Electron capture from He⁺ (n = 2) into Sc²⁰⁺ (n = 14)

An electron in ℝ³ has H = −½Δ − 21/r_A − 2/r_B in atomic units, with A and B fixed R apart. In ξ = (r_A+r_B)/R and η = (r_B−r_A)/R, the level 14qσ of ScHe²²⁺ has axial angular momentum m = 0, one node in ξ and 12 nodes in η, and 15rσ has one more in η (the names are those of the united atom). How close do their energies E come for 20 ≤ R ≤ 32?

Bounds are rounded outwards (lower ones down, upper ones up). Percentages and the tables' bounds on the gap come from the printed numbers.

A's n = 14 parabolic state with n₁ = 1, n₂ = 12 has E ≈ −9/8 − 2/R − 22/R² − 236/R³, and B's n = 2 state with n₂ = 0 has E ≈ −1/2 − 21/R + 63/(2R²) − 63/(2R³). To order 1/R these uncertified curves meet at 19/(5/8) = 30.4, and with all their terms at 26.7. Their combinations have 12 + 0 = 12 or 13 nodes in η.

With E = −2p²/R², 2r_Ar_B(H−E) is the sum of X = −∂(ξ²−1)∂ + p²(ξ²−1) − 23Rξ on ξ > 1 and Y = −∂(1−η²)∂ + p²(1−η²) − 19Rη on |η| < 1. Both levels use X's second eigenvalue α, with Y's 13th or 14th β. Those never coincide, so 14qσ and 15rσ can't cross. As α + β grows with p and vanishes at a level, the level is above a trial energy exactly when α + β > 0 there. On Laguerre and Legendre series, X and Y are diagonal plus a sum of squares. Dropping the squares beyond a cut gives exact floors under α and β, and zeroing the coefficients beyond it gives ceilings.
At R = 26.477 and p = 20.96, 14qσ has α ≤ −528.67 and β ≤ 528.61, so α + β ≤ −0.06, and 15rσ has α ≥ −528.68 and β ≥ 528.69, so α + β ≥ 0.01. In Y, 439.3(1−η²) − 503.1η crests at η = −0.57 with the value 583.3, 54.7 above 14qσ's β ≈ 528.6, so the electron has to tunnel from B to A.

At 26.477, cuts at N Laguerre and L Legendre terms give:
N | L | 14qσ | 15rσ | apart by at least | time
4 | 30 | [−1.67, −1.25] | [−1.44, −1.20] | overlap | 30 ms
4 | 33 | [−1.291, −1.252] | [−1.289, −1.244] | overlap | 30 ms
5 | 36 | [−1.2552, −1.2535] | [−1.2541, −1.2529] | overlap | 20 ms
5 | 39 | [−1.25418, −1.25364] | [−1.25359, −1.25321] | 0.00005 | 20 ms
6 | 39 | [−1.253692, −1.253670] | [−1.253261, −1.253239] | 0.000409 | 30 ms
7 | 42 | [−1.253674, −1.253673] | [−1.253243, −1.253242] | 0.00043 | 30 ms

From 20 to 32 the two trade places. The last column has each one's probability (uncertified) of being on B's side of the crest in Y's potential.
R | 14qσ | 15rσ | gap ≤ | on B
20 | [−1.49, −1.48] | [−1.36, −1.35] | 0.14 | 0.71, 0.09
26.43 | [−1.25479, −1.25478] | [−1.25381, −1.25380] | 0.00099 | 0.95, 0.05
26.46 | [−1.25403, −1.25402] | [−1.25350, −1.25349] | 0.00054 | 0.79, 0.21
26.477 | [−1.2536735, −1.2536734] | [−1.2532428, −1.2532427] | 0.000431 | 0.48, 0.52
26.49 | [−1.25348, −1.25347] | [−1.25298, −1.25297] | 0.00051 | 0.24, 0.76
26.52 | [−1.25316, −1.25315] | [−1.25224, −1.25223] | 0.00093 | 0.05, 0.95
32 | [−1.220, −1.219] | [−1.129, −1.128] | 0.092 | <0.01, >0.99

A table says nothing between its rows, but the product RE falls as R grows, by the virial theorem. So on a stretch [x, y] the gap is at least (y × 15rσ's floor at y − x × 14qσ's ceiling at x)/y. For instance,
on [29.9, 32], (29.9×1.23 − 32×1.129)/32 ≥ 0.0202;
on [28.6, 29.9], (28.6×1.237 − 29.9×1.171)/29.9 ≥ 0.0122;
on [27.78, 28.6], (27.78×1.243 − 28.6×1.2)/28.6 ≥ 0.00736;
on [26.4787, 26.4823], (26.4787×1.25364 − 26.4823×1.25315)/26.4823 ≥ 0.000319;
on [26.4753, 26.4787], (26.4753×1.2537 − 26.4787×1.25322)/26.4787 ≥ 0.000319;
on [26.4717, 26.4753], (26.4717×1.25377 − 26.4753×1.25328)/26.4753 ≥ 0.000319;
on [22.1, 23.9], (22.1×1.395 − 23.9×1.28)/23.9 ≥ 0.00993;
on [20, 22.1], (20×1.483 − 22.1×1.307)/22.1 ≥ 0.0350.
34 stretches prove a gap of at least 0.000300, 53 stretches (2.1 s) prove 0.000400, and 97 stretches (3.3 s) prove 0.000425. So the least gap is in [0.000425, 0.000431], which fixes it to 1.4%; its top end is 0.086% of He⁺'s n = 2 binding energy.

The slopes of the two series differ by 19/R² − 107/R³ − 614/R⁴ = 0.0201 at R = 26.5. With that, Landau–Zener theory (no bound) gives even odds of capture in one passage at the radial speed π(0.000431)²/(2 ln 2 × 0.0201) = 2.1×10⁻⁵.